Building a superpotential for a sum of two powers, one function at a time

In the continuum in three dimensions, H = −∇² + V(r) (ħ = 1, mass ½), with V(r) = r^(3/2) + 15r. Bound the lowest level E with ℓ = 0 and with ℓ = 1 by factorizing H. Errors are relative to the kinetic energy.

Bounds are rounded outwards (lower ones down, upper ones up). Errors come from the printed numbers, unless stated otherwise.

For ℓ = 0 and any φ(r), let A = d/dr − 1/r + φ. On reduced radial functions H = A†A + L, where L = V + φ′ + 2φ/r − φ², so E ≥ inf L (Barta), as A†A ≥ 0. If the solution of Au = 0 has a finite norm and energy, it gives the upper bound ⟨L⟩. Maximizing inf L is a convex problem. Of 33 candidate terms, each step adds the one that does best and can be rounded and proved in interval arithmetic, with near ties going to the shorter formula. A few of the others, picked by rank, are compared with it, using unrounded and uncertified optima. The tables give each step's bounds, L at a few radii, and the time to round and prove the lower bound. Errors are measured from the middle of the node count's interval.

1. Alone, r e^(−0.5r) leaves an error of 6.6%. Using √r instead would make it 3.0 times as large, and using r/√(1 + r²) instead would make it 3.4 times as large. With φ = 4.81r e^(−0.5r), L = 15r + r^(3/2) + 14.43e^(−0.5r) − 2.405r e^(−0.5r) − 23.1361r²e^(−r) ≥ 14.42, tightest at r ≈ 0 and 0.74.
2. Adding r^(3/4) removes 42% of the error. That gain would be 80% as large with r/(1 + r²), 42% with 1/(0.2 + r) and 29% with r/√(1 + r²). With φ = 3.2r e^(−0.5r) + r^(3/4), L = 2.75/r^(1/4) + 15r + 9.6e^(−0.5r) − 1.6r e^(−0.5r) − 6.4r^(7/4) e^(−0.5r) − 10.24r²e^(−r) ≥ 14.56, tightest at r ≈ 0.62. Here u = r exp(−4r^(7/4)/7 + 12.8e^(−0.5r) + 6.4r e^(−0.5r)).
3. Adding r e^(−r²) removes 84% of the error. That gain would be 90% as large with r/(1 + r²), under 1% with e^(−r) and under 1% with 1/r. With φ = 4.4r e^(−0.5r) + 0.64r^(3/4) − 0.627r e^(−r²), L = 1.76/r^(1/4) + 15r + 0.5904r^(3/2) + 13.2e^(−0.5r) − 2.2r e^(−0.5r) − 5.632r^(7/4) e^(−0.5r) − 19.36r²e^(−r) − 1.881e^(−r²) + 0.80256r^(7/4) e^(−r²) + 1.254r²e^(−r²) + 5.5176r²e^(−r(0.5 + r)) − 0.393129r²e^(−2r²) ≥ 14.719, tightest at r ≈ 0.35 and 0.91.
4. Adding r/(1 + r²) removes 36% of the error. That gain would be 72% as large with r e^(−0.25r²). With φ = 4.5r e^(−0.5r) + 0.37r^(3/4) − 1.15r e^(−r²) + 0.811r/(1 + r²), φ′ = 2.25(2 − r)e^(−0.5r) + 0.2775/r^(1/4) + 1.15(2r² − 1)e^(−r²) − 0.811(1 + r)(r − 1)/(1 + r²)² and L ≥ 14.73, tightest at r ≈ 0.17, 0.48 and 0.96.

A validated node count gives 14.74953 < E < 14.74954, with a kinetic energy near 5.00.
step | lower | error | upper | error | L(0.1) | L(0.33) | L(0.59) | L(0.9) | L(1) | time
1 | 14.42 | 6.6% | u ∉ L² | – | 14.82 | 14.89 | 14.53 | 14.56 | 14.78 | 20 ms
2 | 14.56 | 3.8% | 14.763 | 0.27% | 15.17 | 14.69 | 14.56 | 14.76 | 14.95 | 30 ms
3 | 14.719 | 0.61% | 14.7509 | 0.027% | 14.937 | 14.720 | 14.733 | 14.720 | 14.727 | 50 ms
4 | 14.73 | 0.39% | 14.7509 | 0.027% | 14.757 | 14.734 | 14.733 | 14.732 | 14.731 | 80 ms

Refitting without one term multiplies the final unrounded error by 9.6 (r e^(−0.5r)), 9.9 (r^(3/4)), 2.4 (r e^(−r²)) and 1.6 (r/(1 + r²)). At step 4 the dual optimum (uncertified), the lowest-energy distribution that these terms can't rule out, puts probabilities 0.062, 0.633 and 0.305 at r ≈ 0.156, 0.480 and 0.997. Its ⟨r⟩ ≈ 0.618 and ⟨V⟩ ≈ 9.78 compare with the true 0.615 and 9.75.

For ℓ = 1, L = V + φ′ + 4φ/r − φ².

1. Alone, r e^(−0.5r) leaves an error of 8.2%. Using r/√(1 + r²) instead would make it 1.2 times as large, and using √r instead would make it 1.3 times as large. With φ = 4.5r e^(−0.5r), L = 15r + r^(3/2) + 22.5e^(−0.5r) − 2.25r e^(−0.5r) − 20.25r²e^(−r) ≥ 20.73, tightest at r ≈ 0.87.
2. Adding r e^(−r²) removes 84% of the error. That gain would be 90% as large with r/(1 + r²). With φ = 5.4r e^(−0.5r) − 1.07r e^(−r²), L = 15r + r^(3/2) + 27e^(−0.5r) − 2.7r e^(−0.5r) − 29.16r²e^(−r) − 5.35e^(−r²) + 2.14r²e^(−r²) + 11.556r²e^(−r(0.5 + r)) − 1.1449r²e^(−2r²) ≥ 21.23, tightest at r ≈ 0.45 and 1.1.
3. Adding r^(3/4) removes 37% of the error. That gain would be 79% as large with r e^(−0.25r²). With φ = 3.6r e^(−0.5r) − 0.7r e^(−r²) + 0.969r^(3/4), L = 4.60275/r^(1/4) + 15r + 0.061039r^(3/2) + 18e^(−0.5r) − 1.8r e^(−0.5r) − 6.9768r^(7/4) e^(−0.5r) − 12.96r²e^(−r) − 3.5e^(−r²) + 1.3566r^(7/4) e^(−r²) + 1.4r²e^(−r²) + 5.04r²e^(−r(0.5 + r)) − 0.49r²e^(−2r²) ≥ 21.266, tightest at r ≈ 0.60 and 1.1.

A validated node count gives 21.32682 < E < 21.32683, with a kinetic energy near 7.25.
step | lower | error | upper | error | L(0.3) | L(0.57) | L(0.86) | L(1.2) | L(2) | time
1 | 20.73 | 8.2% | u ∉ L² | – | 22.10 | 21.22 | 20.74 | 21.40 | 28.49 | 9 ms
2 | 21.23 | 1.3% | u ∉ L² | – | 21.281 | 21.252 | 21.287 | 21.241 | 25.358 | 30 ms
3 | 21.266 | 0.84% | 21.3309 | 0.056% | 21.550 | 21.268 | 21.285 | 21.277 | 23.949 | 40 ms

These factorizations alone put the excitation energy between 6.515 and 6.601.